A moment hierarchy for spins 1/2 on a ring of 7 linked tetrahedra

All 28 sites have spin s = 1/2. H = Σ J Sᵢ·Sⱼ over 49 bonds:
J = 1 on the path 1–2–…–28, 1–3, 1–4, 1–28, 2–4, 5–7, 5–8, 6–8, 9–11, 9–12, 10–12, 13–15, 13–16, 14–16, 17–19, 17–20, 18–20, 21–23, 21–24, 22–24, 25–27, 25–28, 26–28
It has 2.7×10⁸ states and 1792 site symmetries. Enclose its ground-state energy E₀.

Bounds are rounded outwards (lower ones down, upper ones up). Gaps and percentages come from the printed bounds.

Luttinger–Tisza. As a matrix, J + diag(μ) ⪰ 0 for μ = 2 on {1,4,5,8,9,12,13,16,17,20,21,24,25,28} and 1 on {2,3,6,7,10,11,14,15,18,19,22,23,26,27}. Then H + ½Σ μSᵢ² is a sum of squares, and E₀ ≥ −½Σ μ s(s+1) = −½(14×2×0.75 + 14×1×0.75) ≥ −15.750. With s² instead, unentangled states have ⟨H⟩ ≥ −5.250.

Or split H into solvable pieces and their symmetry images, and add up the minima. S(A) sums the spins on the sites A:
  0.5 S(1,2,3,4)² ≥ 0 [7 images]
  S₁·S₂₈ ≥ −(1/2)×(1/2 + 1) = −0.75; likewise S₄·S₅, S₈·S₉, S₁₂·S₁₃, S₁₆·S₁₇, S₂₀·S₂₁ and S₂₄·S₂₅
Subtract the squares' s(s+1) terms, 14×0.75 = 10.5. So E₀ ≥ −7×0.75 − 10.5 = −15.75.

Singlets on 1–4, 2–3, 5–8, 6–7, 9–12, 10–11, 13–16, 14–15, 17–20, 18–19, 21–24, 22–23, 25–27, 26–28 give E₀ ≤ −14×0.75 = −10.5.

Matrix-product states of spin 0 keeping 10, 30 and 70 multiplets (2 s) certify E₀ ≤ −11.394, −11.396 and −11.396. From below, minimize ⟨H⟩ over moments that obey ⟨O†O⟩ ≥ 0 for O in a growing span of operators, and two commutator conditions that any ground state meets. Quadratics are Sᵢ·Sⱼ, Sᵢ×Sⱼ and the symmetric traceless tensors SᵢᵃSⱼᵇ. Gaps are relative to the best trial energy, −11.396:
  the identity and the 28 spins, which is Luttinger–Tisza with the best μ (21 moments, <0.1 s): E₀ ≥ −15.750, gap 38%
  + quadratics on the 49 bonds (145 moments, 0.2 s): E₀ ≥ −11.619, gap 2.0%
  + quadratics on 91 pairs within distance 2 (377 moments, 0.4 s): E₀ ≥ −11.609, gap 1.9%
  + quadratics on all 378 pairs (1577 moments, 11 s): E₀ ≥ −11.569, gap 1.5%
  + ⟨[H, Sᵢ·Sⱼ×Sₖ]⟩ = 0 (1577 moments, 11 s): E₀ ≥ −11.554, gap 1.4%
  + ⟨[O†, [H, O]]⟩ ≥ 0 (1577 moments, 26 s): E₀ ≥ −11.524, gap 1.1%
  + Sᵢ(Sⱼ·Sₖ) and Sᵢ·Sⱼ×Sₖ on connected sites (2300 moments, 34 s): E₀ ≥ −11.514, gap 1.0%
So −0.4113 ≤ E₀/28 ≤ −0.4070. Entanglement gains at least −5.25 + 11.396 = 6.146, and the enclosure's width, 0.118, is 1.9% of that.

The quadratics gain 4.181 in reaching −11.569. That bound falls to −11.583 (under 1% of the gain lost) without Sᵢ·Sⱼ, falls to −11.585 (under 1% of the gain lost) without Sᵢ×Sⱼ and falls to −11.576 (under 1% of the gain lost) without the tensors.

Uncertified mean ⟨Sᵢ·Sⱼ⟩ in the last relaxation (trial state in brackets), for 175 of the 378 pairs:
  distance 1: 0.000 (−0.128) on 28 pairs like 1–2, −0.447 (−0.335) on 7 pairs like 1–4, −0.447 (−0.319) on 7 pairs like 1–28, −0.750 (−0.464) on 7 pairs like 2–3
  distance 2: 0.186 (0.109) on 14 pairs like 1–5, 0.000 (0.039) on 28 pairs like 1–26
  distance 3: 0.000 (−0.011) on 28 pairs like 1–6
  distance 4: 0.116 (0.052) on 14 pairs like 1–9
  distance 5: 0.000 (−0.006) on 28 pairs like 1–10
  distance 6: 0.096 (0.036) on 14 pairs like 1–13
The pieces' gap of 38% arises as the trial state's unrounded correlations give 0.5 S(1,2,3,4)² ≈ 0.19 against 0 and S₁·S₂₈ ≈ −0.32 against −0.75.

With ⟨H⟩ at most the trial energy, quadratics and commutators certify that in any ground state ⟨Sᵢ·Sⱼ⟩, averaged over the 28 pairs like 1–2, is in [−0.416, 0.001], which leaves its sign open. Likewise S(S+1) ≤ 1.8, so the total spin is 0.